Lower bounds from smaller clusters, for charges (−2, −2, +5, −1) of masses (5, 3, 1.5, 1) in a plane

Four point charges move in a continuous plane, with H = Σ pᵢ²/2mᵢ + Σᵢ<ⱼ qᵢqⱼ/rᵢⱼ and ħ = 1. Particles 1 to 4 have charges −2, −2, +5, −1 and masses 5, 3, 1.5, 1. E is the bottom of the spectrum, at zero total momentum. Labels such as 13 name groups of particles. Bound E by splitting H.

Bounds are rounded outwards (lower ones down, upper ones up). Gaps, and percentages of them, come from the printed numbers.

If H is split into pieces, E is at least the sum of their ground energies. An attraction −g/r with kinetic energy νk²/2, where the momentum k is conjugate to the separation, has the ground energy −2g²/ν. An isolated pair has ν = 1/mᵢ + 1/mⱼ:
attracting pairs | g | ν | energy alone
13 | 10 | 13/15 | −230.8
23 | 10 | 1 | −200
34 | 5 | 5/3 | −30

Drop the repulsions (12, 14, 24) and divide each particle's kinetic energy equally among its attractions. Rounded down, the pairs get ν₁₃ = 0.4222; ν₂₃ = 5/9; ν₃₄ = 11/9, so E ≥ −2[100/0.4222 + 100/(5/9) + 25/(11/9)] ≥ −874.7. Better, particle 3 gives 0.6 to 13 and 0.4 to 23. Then ν₁₃ = ν₂₃ = 0.6; ν₃₄ = 1, and E ≥ −2[2 × 100/0.6 + 25/1] ≥ −716.7.

At zero total momentum p₁ can be eliminated, and any combination Σcₙpₙ with cⱼ − cᵢ = 1 (and c₁ = 0) is conjugate to the separation of i and j. A semidefinite program picks
k₁₃ = 0.53p₂ + p₃ + 0.394p₄, ν₁₃ = 0.744
k₂₃ = −0.624p₂ + 0.376p₃ − 0.09p₄, ν₂₃ = 0.831
k₃₄ = −0.002p₂ − 0.057p₃ + 0.943p₄, ν₃₄ = 1.211
To three decimals, Σνk² is 0.533p₂² + 0.865p₃² + 1.199p₄² + 0.399p₂·p₃ + 0.399p₂·p₄ + 0.4p₃·p₄, and twice the kinetic energy is 0.533p₂² + 0.867p₃² + 1.2p₄² + 0.4p₂·p₃ + 0.4p₂·p₄ + 0.4p₃·p₄. Unrounded, the latter minus the former is positive semidefinite. So E ≥ −2[100/0.744 + 100/0.831 + 25/1.211] ≥ −550.8.

A triple can also keep part of a repulsion. Each takes a positive part of the kinetic form, which fixes its three ν (rounded here, with their shares of the isolated values; the rest of each is spent in triples that lack that pair). Its energy is at least inf (hφ)/φ for its Hamiltonian h and any φ > 0 (Barta). Here log φ is a polynomial of 255 terms in compactified distances, and Bernstein expansions verify the infimum. With optimized shares:
123: potential −9.2/r₁₃ − 9.2/r₂₃ + 4/r₁₂, with ν₁₃ = 0.7949 (92%), ν₂₃ = 0.9166 (92%), ν₁₂ = 0.4517 (85%). Its pair 13 alone would have −213.0, and the triple is above −330.06.
134: potential −0.8/r₁₃ − 2.5/r₃₄ + 2/r₁₄, with ν₁₃ = 0.06808 (7.9%), ν₃₄ = 0.61184 (37%), ν₁₄ = 0.43728 (36%). Its pair 34 alone would have −20.43, and the triple is above −20.67.
234: potential −0.8/r₂₃ − 2.5/r₃₄ + 2/r₂₄, with ν₂₃ = 0.07752 (7.8%), ν₃₄ = 0.69993 (42%), ν₂₄ = 0.52991 (40%). Its pair 34 alone would have −17.86, and the triple is above −18.07.
So E ≥ −330.06 − 20.67 − 18.07 ≥ −368.8.

From above, 200 correlated Gaussians give E ≤ −364.4, in ball arithmetic. Relative to that energy:
pieces | E ≥ | gap | seconds
pairs, equal shares | −874.7 | 140% | –
pairs, tuned shares | −716.7 | 97% | –
pairs, mixed momenta | −550.8 | 51% | 0.06
triples | −368.8 | 1.2% | 170
Thus −368.8 ≤ E ≤ −364.4, from the row for triples. Triples close 98% of the gap that pairs leave.

The rest is uncertified. The triples' own trial energies add up to −366.0, so up to about 64% of their gap comes from bounding them, and the rest from the splitting. With the repulsions dropped, the best triples would give about −532. In the Gaussian state the repulsion is 102 (12), 8.14 (14) and 8.00 (24), or 63% of the pairs' gap of 186.4. Each triple's mean in that state exceeds its bound. The last column is the loss, relative to |E|, of the best splitting without that triple and its copies.
triple | mean | excess, over all copies | loss without it
123 | −328.09 | 1.97 | 39%
134 | −19.43 | 1.24 | 4.1%
234 | −16.92 | 1.15 | 3.8%

The relaxations' optimal ⟨1/r⟩, beside the Gaussian state's:
pairs | coupling | pairs' optimum | triples' optimum | Gaussians
12 | +4 | dropped | 25 | 25.6
13 | −10 | 53.8 | 45 | 44.9
14 | +2 | dropped | 4.4 | 4.07
23 | −10 | 48.1 | 38 | 37.8
24 | +2 | dropped | 4.2 | 4.00
34 | −5 | 16.5 | 5.4 | 4.23